Three electrons on a ring with two barriers

Three electrons (ħ = m = 1) move in the continuum on a ring of circumference 8, with −4 ≤ x ≤ 4, in the potential v(x) = 2χ[−1.5, −0.5] + 0.5χ[0.75, 1.25], where χ is 1 on its interval and 0 elsewhere. They have the softened Coulomb repulsion w(r) = 0.5/√(r² + 0.25) along the chord r = (8/π)|sin(πΔx/8)|. E is the lowest doublet without flux. What does a flux Φ of half a quantum do?

Bounds, including those on w and one-electron levels, are rounded outwards (lower ones down, upper ones up). Tabulated gaps come from the printed numbers.

The lowest one-electron levels are:
Φ | orbital | free wavenumber | energy to first order in v | certified at least
0 | 1 | 0 | 0 + 0.281 | 0.094
0 | 2, 3 | ±(1/4)π | 0.308 + 0.281 ± 0.195 | 0.386, 0.656
0 | 4, 5 | ±(1/2)π | 1.234 + 0.281 ± 0.187 | 1.309, 1.732
½ | 1, 2 | ±(1/8)π | 0.077 + 0.281 ± 0.246 | 0.103, 0.339
½ | 3, 4 | ±(3/8)π | 0.694 + 0.281 ± 0.198 | 0.774, 1.106
Dropping w gives E ≥ 2 × 0.094 + 0.386 = 0.574, and w ≥ w(8/π) ≥ 0.192 for each of three pairs raises that to 1.150.

A preliminary trial state gives E ≤ 1.59. Bazley's inequality w ≥ P[P(w + c)⁻¹P]⁻¹P − c holds for any projection P and shift c > 0. If P keeps the orbital products with energy under the cutoff 1.59 + 3c, all others stay at or above 1.59, and a finite matrix gives the bound. Projected singly, the pairs in the orbitals (1,1,2), even or odd under exchange, would trade means for harmonic means:
pair | number | ⟨w⟩ | 1/⟨1/(w + 0.02)⟩ − 0.02
(1,1) even | 1 | 0.451 | 0.348
(1,2) odd | 1.5 | 0.379 − 0.130 ≈ 0.249 | 0.233
(1,2) even | 0.5 | 0.379 + 0.130 ≈ 0.509 | 0.401
First order is about 0.574 + 0.451 + 1.5 × 0.249 + 0.5 × 0.509 ≈ 1.653. The cutoff 1.65 keeps eight doublets and gives 1.516. The best trial state's main configurations in the first eight orbitals have these uncertified weights.
orbitals | energy | in that matrix's lowest state | in the best trial state
(1,1,2) | 2 × 0.094 + 0.386 = 0.574 | 0.9596 | 0.9225
(1,2,3) | 0.094 + 0.386 + 0.656 = 1.136 | 0.0276 | 0.0396
(1,1,3) | 2 × 0.094 + 0.656 = 0.844 | 0.0069 | 0.0116
(2,3,3) | 0.386 + 2 × 0.656 = 1.698 | left out | 0.0078
(1,1,4) | 2 × 0.094 + 1.309 = 1.497 | 0.0043 | 0.0068
(1,3,4) | 0.094 + 0.656 + 1.309 = 2.059 | left out | 0.0024
(1,2,5) | 0.094 + 0.386 + 1.732 = 2.212 | left out | 0.0020
all others | – | 0.0016 | 0.0073

Rayleigh–Ritz gives upper bounds, and gaps are relative to w's effect, 1.01.
c | cutoff | states | lower | upper | gap | time
0.02 | 1.65 | 8 | 1.516 | 1.614 | 9.7% | 20 ms
0.3 | 2.49 | 21 | 1.569 | 1.595 | 2.6% | 30 ms
1 | 4.59 | 59 | 1.5830 | 1.5895 | 0.64% | 30 ms
2 | 7.59 | 145 | 1.5866 | 1.5881 | 0.15% | 40 ms
5 | 16.59 | 508 | 1.58755 | 1.58769 | 0.014% | 0.14 s
10 | 31.59 | 1386 | 1.587624 | 1.587662 | 0.0038% | 1.1 s
So 1.587624 ≤ E ≤ 1.587662. Even without w, the enclosures of the orbital energies would leave a gap of 2.0×10⁻⁵. The trial state has ⟨Σw⟩ ≈ 0.954 and largest natural occupations 1.953, 0.997, 0.042, 0.006.

The same method encloses the other states.
state | bound without w | main orbitals and weight | lower | upper | minus E
lowest quartet at Φ = 0 | 1.136 | (1,2,3), over 99% | 1.919014 | 1.919068 | [0.331352, 0.331444]
lowest doublet at Φ = ½ | 0.545 | (1,1,2), 93% | 1.555654 | 1.555696 | [−0.032008, −0.031928]
lowest quartet at Φ = ½ | 1.216 | (1,2,3), 99% | 1.996210 | 1.996255 | [0.408548, 0.408631]
The flux lowers the ground state by between 0.031928 and 0.032008. The ground state is a doublet at both fluxes.

Other repulsions give:
w | ground state at Φ = 0 | at Φ = ½ | shift
0.05/√(r² + 0.25) | doublet [0.68236, 0.68239] | doublet [0.65230, 0.65234] | [−0.03009, −0.03002]
0.125/√(r² + 0.25) | doublet [0.84040, 0.84045] | doublet [0.80976, 0.80981] | [−0.03069, −0.03059]
0.25/√(r² + 0.25) | doublet [1.09701, 1.09710] | doublet [1.06569, 1.06578] | [−0.03141, −0.03123]
0.75/√(r² + 0.25) | doublet [2.05240, 2.05259] | doublet [2.02029, 2.02047] | [−0.03230, −0.03193]